Exactly solvable pieces for the spin-5/2 Heisenberg model on a bond-depleted face-centred cubic lattice, J = (1, 1)

Spins 5/2 sit on an infinite face-centred cubic lattice with 1/2 of its bonds removed. Its 3D cell has three sites (A1 to A3), and A3(0,0,1) is A3 shifted by (0,0,1) cells. Each cell's nine bonds form two symmetry classes:
class 1, J₁ = 1: A1–A2, A1–A3(0,0,1), A2–A3 (making chains)
class 2, J₂ = 1: A1–A1(1,0,0), A1–A1(0,1,0), A2–A2(1,0,0), A2–A2(1,−1,0), A3–A3(0,1,0), A3–A3(1,−1,0) (making sheets)
H = Σ J Sᵢ·Sⱼ counts each bond once, with ħ = 1. Bound the ground-state energy per site, e.

Decimal bounds are rounded outwards (lower ones down, upper ones up). Gaps and percentages come from the printed numbers.

Let cₖ be the mean of ⟨S·S⟩ over class k. The classes have 1 and 2 bonds per site, so e = c₁ + 2c₂. An operator inequality on a small piece, averaged over its symmetry copies, constrains c₁ and c₂ in any state. Minimizing e under such constraints gives a lower bound. A piece's sites are numbered as listed, and a sum of spins shares its letter with its quantum number.

Single bonds allow −35/4 ≤ c₁, c₂ ≤ 25/4, so e ≥ −105/4, with the optimum c = (−35/4, −35/4).

Stars.
(a) On the six-arm star {A1, A2, A1(1,0,0), A1(−1,0,0), A1(0,1,0), A1(0,−1,0), A3(0,0,1)}, K = S₂+…+S₇ and T = S₁+K give S₁·K = (1/2)T(T+1) − (1/2)K(K+1) − 35/8, with minimum −40 at (K, T) = (15, 25/2) (next −75/2 at (14, 23/2), then −35 at (13, 21/2)). Its bonds 1–2, 1–7 (class 1) and 1–3, 1–4, 1–5, 1–6 (class 2) give 2c₁ + 4c₂ ≥ −40, which the last optimum's −105/2 violates.
By (a), e = (1/2)(2c₁ + 4c₂) ≥ −20, now at c = (−25/4, −55/8).

Complete multipartite pieces.
(b) On the square {A1, A2(1,0,0), A2, A1(1,0,0)} (opposite corners first), K = S₁+S₂, L = S₃+S₄ and T = K+L give K·L = (1/2)T(T+1) − (1/2)L(L+1) − (1/2)K(K+1), with minimum −30 at (K, L, T) = (5, 5, 0) (next −29 at (5, 5, 1)). Its bonds 1–3, 2–4 (class 1) and 1–4, 2–3 (class 2) give 2c₁ + 2c₂ ≥ −30, which the last optimum's −105/4 satisfies.
They gain nothing, as c = (−25/4, −55/8) still satisfies both inequalities kept for these pieces. The other is 4c₂ ≥ −30, from equal weights on the square {A1, A1(1,1,0), A1(1,0,0), A1(0,1,0)} (opposite corners first).

Trial states give upper bounds.
Point the spins in a plane, with A1 at 0°, A2 at 180°, A3 at 0°, and turn them by 120°, 240° and 180° per cell along the three axes. Then c₁ = (25/4)cos 180° and c₂ = (25/4)cos 120°, so e ≤ −25/2 = −12.5.
Put A2 down and A1 and A3 up, reversing with each step along the second or third axis. Then 3 of 3 and 4 of 6 bonds are antiparallel, so c = (−25/4, −25/12) and e ≤ −125/12 < −10.4166.
On each antiparallel bond, with i up and j down, now apply exp(−2iθ SˣᵢSʸⱼ), and write s = sin θ, u = cos θ. These gates commute, and a partner of spin S shortens a site's mean spin by u^(2S). Summing 2S over a site's partners gives m = 20 (A1, A2) and 30 (A3). With g = uᵐ⁻¹, a gated bond's ⟨S·S⟩ is multiplied by gᵢgⱼ + s(gᵢ + gⱼ), and any other's by u^(2S) for each partner that its ends don't share:
  c₁ = −(25/12)u³⁸ − (25/6)u⁴⁸ − (25/3)su¹⁹ − (25/6)su²⁹
  c₂ = −(25/12)u³⁸ + (25/12)u⁴⁰ − (25/12)u⁵⁸ − (25/6)su¹⁹ − (25/6)su²⁹
At s = 0.05, c ≈ (−6.51808, −2.34677) and e ≤ −11.2116.

Each row keeps the pieces above it, except in the last column. Gaps run from the exact fractions above to the −25/2 of the coplanar state, relative to its magnitude.
pieces added | inequalities kept for these pieces (the strongest for each left side) | e ≥ | gap | e ≥ from these and single bonds
single bonds | 4 | −26.2500 | 110% | −26.2500
stars | 6 | −20.0000 | 60% | −20.0000
complete multipartite pieces | 2 | −20.0000 | 60% | −22.5000
The last column also rests on:
  for complete multipartite pieces, e = (1/2)(2c₁ + 2c₂) + (1/4)(4c₂) ≥ −15 − 15/2 = −45/2
Of the inequalities kept in all rows together, five aren't printed above, as no bound in the table needs them.

So −20.0000 ≤ e ≤ −12.5000. With e ≤ −25/2, single bonds and the lettered inequalities force c₁ ≤ 5.000; c₂ ≤ −1.875.

Varying J₂ alone also uses:
  2c₁ ≥ −15, from equal weights on the two-arm star {A1, A2, A3(0,0,1)}
  4c₂ ≥ −55/2, from equal weights on the four-arm star {A1, A1(1,0,0), A1(−1,0,0), A1(0,1,0), A1(0,−1,0)}
The bound is then a broken line:
J₂ | optimal c | e ≥
0 to 1 | (−15/2, −25/4) | −15/2 − (25/2)J₂
1 to 2 | (−25/4, −55/8) | −25/4 − (55/4)J₂